Casimir bounds for a Heisenberg magnet on a graph of ten sites and twelve bonds

Site i has spin sᵢ and spin vector Sᵢ (ħ = 1). Enclose the lowest eigenvalue E₀ of
  (a) H = 2S₁·S₂ + S₂·S₃ + 3S₂·S₄ + S₃·S₄ + S₄·S₅ + S₄·S₆ + 3S₄·S₇ + 3S₄·S₈ + S₅·S₈ + S₆·S₇ + 2S₇·S₉ + 2S₈·S₁₀, with all spins 1/2
  (b) H = S₁·S₂ + 2S₂·S₃ + 2S₂·S₄ + S₃·S₄ + S₄·S₅ + 2S₄·S₆ + S₄·S₇ + 2S₄·S₈ + 2S₅·S₈ + 2S₆·S₇ + S₇·S₉ + S₈·S₁₀, with all spins 1/2

Bounds are rounded outwards (lower ones down, upper ones up). Percentages come from the rounded numbers as printed.

(a) Giving each term its own lowest eigenvalue, E₀ ≥ −63/4. Larger blocks can do better, and the addition of angular momenta solves some of them.

If the spins of two groups of sites add up to p ≥ q, the scalar product of their spin vectors is at least −q(p + 1). Allowing stars (a site with some of its neighbours), write H as the sum of the left sides in
  S₂·(S₁ + S₄) ≥ −(1/2)·2 = −1
  S₂·(S₁ + S₃ + S₄) ≥ −(1/2)·(5/2) = −5/4
  S₄·(S₂ + S₃ + S₅ + S₆ + S₇ + S₈) ≥ −(1/2)·4 = −2
  S₇·(S₄ + S₉) ≥ −1
  S₇·(S₄ + S₆ + S₉) ≥ −5/4
  S₈·(S₄ + S₁₀) ≥ −1
  S₈·(S₄ + S₅ + S₁₀) ≥ −5/4
The shared terms add up: 1 + 1 = 2 for S₁·S₂, S₇·S₉, S₈·S₁₀; 1 + 1 + 1 = 3 for S₂·S₄, S₄·S₇, S₄·S₈. So E₀ ≥ −35/4 = −8.75.

Over all pairs of a group with total spin S, Σ Sᵢ·Sⱼ = [S(S+1) − Σ sᵢ(sᵢ+1)]/2. Allowing fully connected groups, write H as the sum of the left sides in
  2S₂·(S₁ + S₄) ≥ −2·(1/2)·2 = −2
  2S₇·(S₄ + S₉) ≥ −2
  2S₈·(S₄ + S₁₀) ≥ −2
  S₂·S₃ + S₂·S₄ + S₃·S₄ ≥ (3/4 − 3·(3/4))/2 = −3/4
  S₄·S₅ + S₄·S₈ + S₅·S₈ ≥ −3/4
  S₄·S₆ + S₄·S₇ + S₆·S₇ ≥ −3/4
Here 2 + 1 = 3 for S₂·S₄, S₄·S₇, S₄·S₈. So E₀ ≥ −33/4 = −8.25.

For an upper bound, take −2a + 4b + 4c − 3d, where a = (1,2)(3,4)(5,6)(7,9)(8,10), b = (1,2)(3,9)(4,7)(5,6)(8,10), c = (1,2)(3,10)(4,8)(5,6)(7,9), d = (1,3)(2,4)(5,6)(7,9)(8,10) are products of singlets (↑↓ − ↓↑)/√2. Between two of them, Sᵢ·Sⱼ is −3/4 or 3/4 times the overlap if their bonds link i to j in an odd or even number of steps, and otherwise 0. So
  ⟨a|H|a⟩ = (3/4)(−2 − 1 − 2 − 2) = −21/4
  ⟨a|b⟩ = −1/2, ⟨a|H|b⟩ = (−3/8)(−2 − 1 − 3 − 2 − 2) = 15/4
  ⟨a|c⟩ = −1/2, ⟨a|H|c⟩ = (−3/8)(−2 − 1 − 3 − 2 − 2) = 15/4
  ⟨a|d⟩ = 1/2, ⟨a|H|d⟩ = (3/8)(−2 + 1 − 3 − 1 − 2 − 2) = −27/8
  ⟨b|H|b⟩ = (3/4)(−2 − 3 − 2) = −21/4
  ⟨b|c⟩ = 1/4, ⟨b|H|c⟩ = (3/16)(−2 − 1 − 3 − 3 − 2 − 2) = −39/16
  ⟨b|d⟩ = −1/4, ⟨b|H|d⟩ = (−3/16)(−2 + 1 − 3 − 1 − 3 − 2 − 2) = 9/4
  ⟨c|H|c⟩ = (3/4)(−2 − 3 − 2) = −21/4
  ⟨c|d⟩ = −1/4, ⟨c|H|d⟩ = (−3/16)(−2 + 1 − 3 − 1 − 3 − 2 − 2) = 9/4
  ⟨d|H|d⟩ = (3/4)(−3 − 2 − 2) = −21/4
and ⟨H⟩ = [4·(−21/4) − 16·(15/4) − 16·(15/4) + 12·(−27/8) + 16·(−21/4) + 32·(−39/16) − 24·(9/4) + 16·(−21/4) − 24·(9/4) + 9·(−21/4)]/[4 − 16·(−1/2) − 16·(−1/2) + 12·(1/2) + 16 + 32·(1/4) − 24·(−1/4) + 16 − 24·(−1/4) + 9] = −777/116 ≤ −6.6982.

Hence −8.25 ≤ E₀ ≤ −6.6982, a gap of 23% of the trial energy's depth below the spectrum's mean (at 0). Numerically (uncertified) E₀ ≈ −7.0253, so the lower bound has 79% of the slack.

(b) Term by term, E₀ ≥ −27/2.

Allowing stars, write H as the sum of the left sides in
  S₂·S₃ ≥ −(1/2)·(3/2) = −3/4
  S₅·S₈ ≥ −3/4
  S₂·(S₁ + S₃ + S₄) ≥ −5/4
  S₄·(S₂ + S₃ + S₅ + S₆ + S₇ + S₈) ≥ −2
  S₆·(S₄ + S₇) ≥ −1
  S₇·(S₆ + S₉) ≥ −1
  S₈·(S₄ + S₅ + S₁₀) ≥ −5/4
Here 1 + 1 = 2 for S₂·S₃, S₅·S₈, S₂·S₄, S₄·S₆, S₄·S₈, S₆·S₇. So E₀ ≥ −8.

Allowing fully connected groups, write H as the sum of the left sides in
  S₇·S₉ ≥ −3/4
  S₂·(S₁ + S₃ + S₄) ≥ −5/4
  S₆·(S₄ + S₇) ≥ −1
  S₈·(S₄ + S₅ + S₁₀) ≥ −5/4
  S₂·S₃ + S₂·S₄ + S₃·S₄ ≥ −3/4
  S₄·S₅ + S₄·S₈ + S₅·S₈ ≥ −3/4
  S₄·S₆ + S₄·S₇ + S₆·S₇ ≥ −3/4
Here 1 + 1 = 2 for S₂·S₃, S₂·S₄, S₄·S₆, S₆·S₇, S₄·S₈, S₅·S₈. So E₀ ≥ −13/2 = −6.5.

For an upper bound, take −a + 3b − c − d, where a = (1,2)(3,10)(4,6)(5,8)(7,9), b = (1,10)(2,3)(4,6)(5,8)(7,9), c = (1,10)(2,3)(4,8)(5,9)(6,7), d = (1,10)(2,4)(3,9)(5,8)(6,7). So
  ⟨a|H|a⟩ = (3/4)(−1 − 2 − 2 − 1) = −9/2
  ⟨a|b⟩ = −1/2, ⟨a|H|b⟩ = (−3/8)(−1 − 2 − 2 − 2 − 1) = 3
  ⟨a|c⟩ = 1/8, ⟨a|H|c⟩ = (3/32)(−1 − 2 + 1 − 2 + 1 − 2 − 2 − 2 − 1) = −15/16
  ⟨a|d⟩ = 1/8, ⟨a|H|d⟩ = (3/32)(−1 − 2 − 2 + 1 − 2 + 1 − 2 − 2 − 1) = −15/16
  ⟨b|H|b⟩ = (3/4)(−2 − 2 − 2 − 1) = −21/4
  ⟨b|c⟩ = −1/4, ⟨b|H|c⟩ = (−3/16)(−2 + 1 − 2 + 1 − 2 − 2 − 2 − 1) = 27/16
  ⟨b|d⟩ = −1/4, ⟨b|H|d⟩ = (−3/16)(−2 − 2 + 1 − 2 + 1 − 2 − 2 − 1) = 27/16
  ⟨c|H|c⟩ = (3/4)(−2 − 2 − 2) = −9/2
  ⟨c|d⟩ = 1/4, ⟨c|H|d⟩ = (3/16)(−2 − 2 + 1 + 1 − 2 − 2 − 2) = −3/2
  ⟨d|H|d⟩ = (3/4)(−2 − 2 − 2) = −9/2
and ⟨H⟩ = [−9/2 − 6·3 + 2·(−15/16) + 2·(−15/16) + 9·(−21/4) − 6·(27/16) − 6·(27/16) − 9/2 + 2·(−3/2) − 9/2]/[1 − 6·(−1/2) + 2·(1/8) + 2·(1/8) + 9 − 6·(−1/4) − 6·(−1/4) + 1 + 2·(1/4) + 1] = −423/76 ≤ −5.5657.

Hence −6.5 ≤ E₀ ≤ −5.5657, a gap of 17% of the trial energy's depth below the spectrum's mean (at 0). Numerically E₀ ≈ −5.8392, so the lower bound has 71% of the slack.